25 free fermions in a floor plan of twelve rectangles

· · · · · A
· · · B C D
E · F G H ·
I J K L · ·

The lettered columns are 2, 2, 1, 1, 2 and 1 wide, and the rows, from the top, 1, 1, 3 and 1 high. Spinless fermions fill the lowest 25 levels λₙ of the continuum −∇² in their union, which has hard walls. Bound each level and the total energy. How sharp is Yang's inequality?

Bounds are rounded outwards (lower ones down, upper ones up). Gaps and percentages come from the printed bounds.

With area 29, the Li–Yau bound on the sum is 2π×25²/29 ≥ 135.4. Cutting the region into rectangles, and freeing each side that isn't entirely wall, lowers every level. A rectangle's levels are π² times the sum of (half-waves/length)² along x and y:

piece | size | hard on | levels/π²
AD | 1×2 | right, bottom, top | (1/2)² + (1/2)² = 1/2; too high: (1/2)² + 1 = 5/4
BC | 3×1 | left, top | (1/6)² + (1/2)² = 5/18; (1/2)² + (1/2)² = 1/2; (5/6)² + (1/2)² = 17/18; too high: (7/6)² + (1/2)² = 29/18
E | 2×3 | left, right, top | (1/2)² + (1/6)² = 5/18; (1/2)² + (1/2)² = 1/2; (1/2)² + (5/6)² = 17/18; 1 + (1/6)² = 37/36; too high: 1 + (1/2)² = 5/4
FGH | 4×3 | left, right | (1/4)² + 0 = 1/16; (1/4)² + (1/3)² = 25/144; (1/2)² + 0 = 1/4; (1/2)² + (1/3)² = 13/36; (1/4)² + (2/3)² = 73/144; (3/4)² + 0 = 9/16; (3/4)² + (1/3)² = 97/144; (1/2)² + (2/3)² = 25/36; 1 + 0 = 1; (3/4)² + (2/3)² = 145/144; (1/4)² + 1 = 17/16; 1 + (1/3)² = 10/9; too high: (1/2)² + 1 = 5/4
I | 2×1 | left, bottom | (1/4)² + (1/2)² = 5/16; (3/4)² + (1/2)² = 13/16; too high: (5/4)² + (1/2)² = 29/16
J | 2×1 | bottom, top | 0 + 1 = 1; too high: (1/2)² + 1 = 5/4
KL | 2×1 | right, bottom | (1/4)² + (1/2)² = 5/16; (3/4)² + (1/2)² = 13/16; too high: (5/4)² + (1/2)² = 29/16

Hard partitions raise every level:

piece | size | levels/π²
AD | 1×2 | 1 + (1/2)² = 5/4; too high: 1 + 1 = 2
BCGH | 3×4 | (1/3)² + (1/4)² = 25/144; (1/3)² + (1/2)² = 13/36; (2/3)² + (1/4)² = 73/144; (1/3)² + (3/4)² = 97/144; (2/3)² + (1/2)² = 25/36; (2/3)² + (3/4)² = 145/144; 1 + (1/4)² = 17/16; (1/3)² + 1 = 10/9; 1 + (1/2)² = 5/4; (2/3)² + 1 = 13/9; 1 + (3/4)² = 25/16; (1/3)² + (5/4)² = 241/144; too high: (4/3)² + (1/4)² = 265/144
EI | 2×4 | (1/2)² + (1/4)² = 5/16; (1/2)² + (1/2)² = 1/2; (1/2)² + (3/4)² = 13/16; 1 + (1/4)² = 17/16; (1/2)² + 1 = 5/4; 1 + (1/2)² = 5/4; 1 + (3/4)² = 25/16; too high: (1/2)² + (5/4)² = 29/16
F | 1×3 | 1 + (1/3)² = 10/9; 1 + (2/3)² = 13/9; too high: 1 + 1 = 2
JKL | 4×1 | (1/4)² + 1 = 17/16; (1/2)² + 1 = 5/4; (3/4)² + 1 = 25/16; too high: 1 + 1 = 2

Crouzeix–Raviart levels μₙ on triangles of diameter at most h give 1/λₙ ≤ 1/μₙ + (0.1893h)² (Liu). This proves λ₂₉ ≥ 16.9, which lets the Lehmann–Goerisch method turn 28 piecewise polynomial Ritz functions into lower bounds. Level by level, there are four lower bounds and two upper ones:

n | ≥ cut | ≥ enclosing 9×6 box | ≥ Liu | ≥ Lehmann | ≤ Ritz | ≤ partitioned
1 | 0.61 | 0.39 | 1.27 | 1.28050 | 1.28051 | 1.72
2 | 1.71 | 0.76 | 2.68 | 2.70507 | 2.70508 | 3.09
3 | 2.46 | 1.21 | 3.03 | 3.04732 | 3.04734 | 3.57
4 | 2.74 | 1.37 | 3.54 | 3.56707 | 3.56708 | 4.94
5 | 2.74 | 1.58 | 4.24 | 4.27678 | 4.27680 | 5.01
6 | 3.08 | 2.19 | 4.78 | 4.81370 | 4.81372 | 6.65
7 | 3.08 | 2.22 | 5.90 | 5.95284 | 5.95286 | 6.86
8 | 3.56 | 2.58 | 6.34 | 6.39909 | 6.39912 | 8.02
9 | 4.93 | 2.95 | 6.73 | 6.79159 | 6.79162 | 9.94
10 | 4.93 | 3.04 | 7.69 | 7.76852 | 7.76855 | 10.49
11 | 4.93 | 3.32 | 7.96 | 8.06087 | 8.06092 | 10.49
12 | 5.00 | 3.56 | 9.04 | 9.18089 | 9.18097 | 10.49
13 | 5.55 | 4.14 | 9.49 | 9.65033 | 9.65043 | 10.97
14 | 6.64 | 4.41 | 9.79 | 9.93183 | 9.93193 | 10.97
15 | 6.85 | 4.50 | 10.39 | 10.52095 | 10.52102 | 12.34
16 | 8.01 | 4.66 | 10.68 | 10.80311 | 10.80315 | 12.34
17 | 8.01 | 4.87 | 10.77 | 10.89339 | 10.89344 | 12.34
18 | 9.32 | 5.48 | 11.12 | 11.27285 | 11.27298 | 12.34
19 | 9.32 | 5.48 | 11.56 | 11.71833 | 11.71846 | 12.34
20 | 9.86 | 5.51 | 12.17 | 12.32469 | 12.32481 | 14.26
21 | 9.86 | 6.24 | 12.27 | 12.42432 | 12.42441 | 14.26
22 | 9.93 | 6.33 | 13.01 | 13.19294 | 13.19316 | 15.43
23 | 10.14 | 6.85 | 13.80 | 13.99906 | 13.99942 | 15.43
24 | 10.48 | 6.97 | 14.60 | 14.81155 | 14.81208 | 15.43
25 | 10.96 | 7.06 | 14.67 | 14.88812 | 14.88844 | 16.52

Below, bracketing sums the cut and partitioned columns, and the finer Liu row and the last row sum theirs. The other rows are separate runs. Rows with a polynomial degree use Lehmann–Goerisch and Ritz, on meshes that are plain or graded towards the re-entrant corners. Liu's totals are compared with the last upper bound.

method | size | total ≥ | total ≤ | gap/upper | time
bracketing | 7 and 5 pieces | 154 | 257 | 40% | –
Liu, h = 0.56 | 692 edges | 187.4 | – | 15% | 80 ms
Liu, h = 0.14 | 11552 edges | 217.5 | – | 1.3% | 1.7 s
degree 2 | 205 functions | no bound, as Ritz value 28 is 18.04 | 231.5 | – | 10 ms
degree 3 | 490 functions | 213.5 | 221.2 | 3.5% | 50 ms
degree 3, graded | 1138 functions | 218.3 | 220.7 | 1.1% | 0.1 s
degree 5, graded | 5106 functions | 220.2757 | 220.2783 | 0.0012% | 0.5 s

In the plane, Yang's second inequality limits each level to three times the mean of those before it. For n = 2 to 25, the Ritz values make that at most 3.85, 5.98, 7.04, 7.96, 8.93, 9.85, 11.0, 12.1, 13.0, 14.0, 15.0, 16.0, 17.0, 17.9, 18.8, 19.7, 20.5, 21.2, 21.9, 22.7, 23.4, 24.1, 24.9, 25.7. It comes closest at n = 2, where Lehmann's bound is 70% of the limit.